Seven strictly correlated electrons in a three-dimensional harmonic dot

In continuous three-dimensional space, seven electrons have the angle-averaged density ρ of oscillator orbitals of unit length. By radial nodes and angular momentum, the occupations are 2 in (0, 0) and 5 in (0, 1). Pairs at distance d repel with w = 1/d. V is the least mean repulsion of any plan, a joint distribution of the 7 positions with density ρ.

Bounds on V are rounded outwards (lower ones down, upper ones up), and percentages come from the printed numbers unless stated otherwise.

A first bound uses only ∫r²ρ = 2·1.5 + 5·2.5 = 15.5. As Σ_{i<j} d² = 7Σ|r_i|² − |Σr_i|², the mean d² of the 21 pairs is at most (1/3)·15.5 ≈ 5.17, and since w is falling and convex in d², V is at least 21 times w at that d²: V ≥ 9.2.

Upper bounds. The mean number N(r) within r is 1, 2, … at r = 0.846, 1.08, 1.28, 1.47, 1.67, 1.95. Cut ρ into 1400 thin shells of equal weight, deal them into 200 equally likely configurations, optimize each one's angles and rotate it at random. Placing electrons at N(r) = t, 1 + t, 2 + t, … for 0 < t < 1 gives V ≤ 10.4011, the zigzag t, 2 − t, 2 + t, 4 − t, 4 + t, … gives 10.3632, and annealing the deal gives 10.3551 (3 s).

Lower bounds. Suppose w ≥ g = u(r) + u(r′) + Σ_{l≤L} K_l(r, r′) P_l(cos θ) at all radii and mutual angles θ, where each kernel K_l is positive semidefinite. Summed over all pairs and self-pairs, its term is a sum of squared multipole moments, which average at least those of ρ (zero for l > 0). So V ≥ 6∫ρu + ½∬ρρK₀ − ½Σ∫ρK_l(r, r). A semidefinite program finds g in 18 radial splines, and interval arithmetic checks it everywhere, lowering it slightly where needed. Gaps to the best plan are relative to its repulsion:
L | unknowns | V ≥ | gap | time | g at r = r′ = 1.4
0 | 171 | 7.9777 | 23% | 5 s | 0.357
1 | 342 | 10.0941 | 2.5% | 5 s | 0.501 + 0.200 cos θ
2 | 513 | 10.3386 | 0.16% | 9 s | 0.542 + 0.258 cos θ + 0.073 P₂
3 | 684 | 10.3468 | 0.080% | 10 s | 0.556 + 0.282 cos θ + 0.101 P₂ + 0.018 P₃
4 | 855 | no gain | 0.080% | 11 s | 0.556 + 0.282 cos θ + 0.101 P₂ + 0.018 P₃
Terms of g under 0.0005 in size are left out.

So 10.3468 ≤ V ≤ 10.3551. What follows is uncertified. In the best plan, multipole fluctuations account for 26% of the unrounded gap (l = 1), 4% (l = 2) and 13% (l = 3). The rest is any other l, w − g on the plan's pairs, and discretization.

The bound's derivative approximates the Kantorovich potential v = δV/δρ; a trap −v would balance the repulsion. The last three columns are averages over the best plan, for an electron at r and for the count within r:
r | N(r) | ρ | v − v(2.4) | r² × outward force | distance to nearest neighbour | count's variance
0.5 | 0.20 | 0.40 | 1.99 | 0.19 | 1.5 | 0.16
0.71 | 0.59 | 0.40 | 1.80 | 0.49 | 1.6 | 0.24
0.91 | 1.23 | 0.37 | 1.58 | 1.01 | 1.5 | 0.18
1.1 | 2.08 | 0.32 | 1.35 | 1.50 | 1.5 | 0.50
1.2 | 2.59 | 0.29 | 1.23 | 1.77 | 1.5 | 0.46
1.3 | 3.12 | 0.25 | 1.11 | 2.04 | 1.6 | 0.40
1.4 | 3.65 | 0.22 | 0.988 | 2.31 | 1.6 | 0.36
1.6 | 4.67 | 0.15 | 0.756 | 2.85 | 1.7 | 0.42
1.7 | 5.11 | 0.12 | 0.646 | 3.12 | 1.6 | 0.26
1.9 | 5.85 | 0.068 | 0.439 | 3.59 | 1.7 | 0.33
2.1 | 6.35 | 0.036 | 0.250 | 3.98 | 1.8 | 0.23
2.4 | 6.77 | 0.012 | 0 | 4.47 | 2.0 | 0.18

How closely the rounded series for g follow w at r = r′ = 1.4 (rounded and not yet lowered, they can slightly exceed it):
θ | w | L = 1 | L = 2 | L = 4
15° | 2.736 | 0.694 | 0.857 | 0.934
30° | 1.380 | 0.674 | 0.811 | 0.869
45° | 0.933 | 0.642 | 0.743 | 0.777
60° | 0.714 | 0.601 | 0.662 | 0.677
75° | 0.587 | 0.553 | 0.580 | 0.582
90° | 0.505 | 0.501 | 0.506 | 0.506
105° | 0.450 | 0.449 | 0.446 | 0.449
120° | 0.412 | 0.401 | 0.404 | 0.410
150° | 0.370 | 0.328 | 0.364 | 0.369
180° | 0.357 | 0.301 | 0.357 | 0.357

Each program's dual is a relaxed pair distribution. In any plan 7 + 2⟨Σ_{i<j} P_l(cos θ)⟩ is a mean square, but these distributions need to keep it nonnegative only for l ≤ L:
l | L = 1 | L = 2 | L = 4 | plan
1 | 0.1 | 0.2 | 0.3 | 0.3
2 | −11 | 0.3 | 0.4 | 0.4
3 | 16 | −4 | 0.5 | 0.7
4 | 17 | 25 | 21 | 18
5 | −1.7 | 0.5 | 1.1 | 4
6 | 1.9 | 9 | 11 | 6

Some of the plan's configurations, as radii and angles from the outermost, with their repulsion before rounding:
1.9 at 0°, 1.7 at 100°, 1.7 at 99°, 1.3 at 87°, 1.3 at 86°, 1.2 at 173°, 0.40 at 44°: repulsion 10.4
2.0 at 0°, 2.0 at 114°, 1.5 at 93°, 1.5 at 91°, 1.1 at 168°, 1.1 at 78°, 0.57 at 57°: repulsion 10.4
2.1 at 0°, 2.0 at 120°, 1.5 at 94°, 1.4 at 90°, 1.0 at 74°, 0.99 at 166°, 0.67 at 59°: repulsion 10.4
2.2 at 0°, 2.0 at 125°, 1.5 at 94°, 1.4 at 90°, 1.0 at 70°, 0.95 at 163°, 0.75 at 59°: repulsion 10.3
2.5 at 0°, 1.7 at 133°, 1.4 at 93°, 1.4 at 91°, 1.2 at 149°, 0.87 at 59°, 0.82 at 59°: repulsion 10.3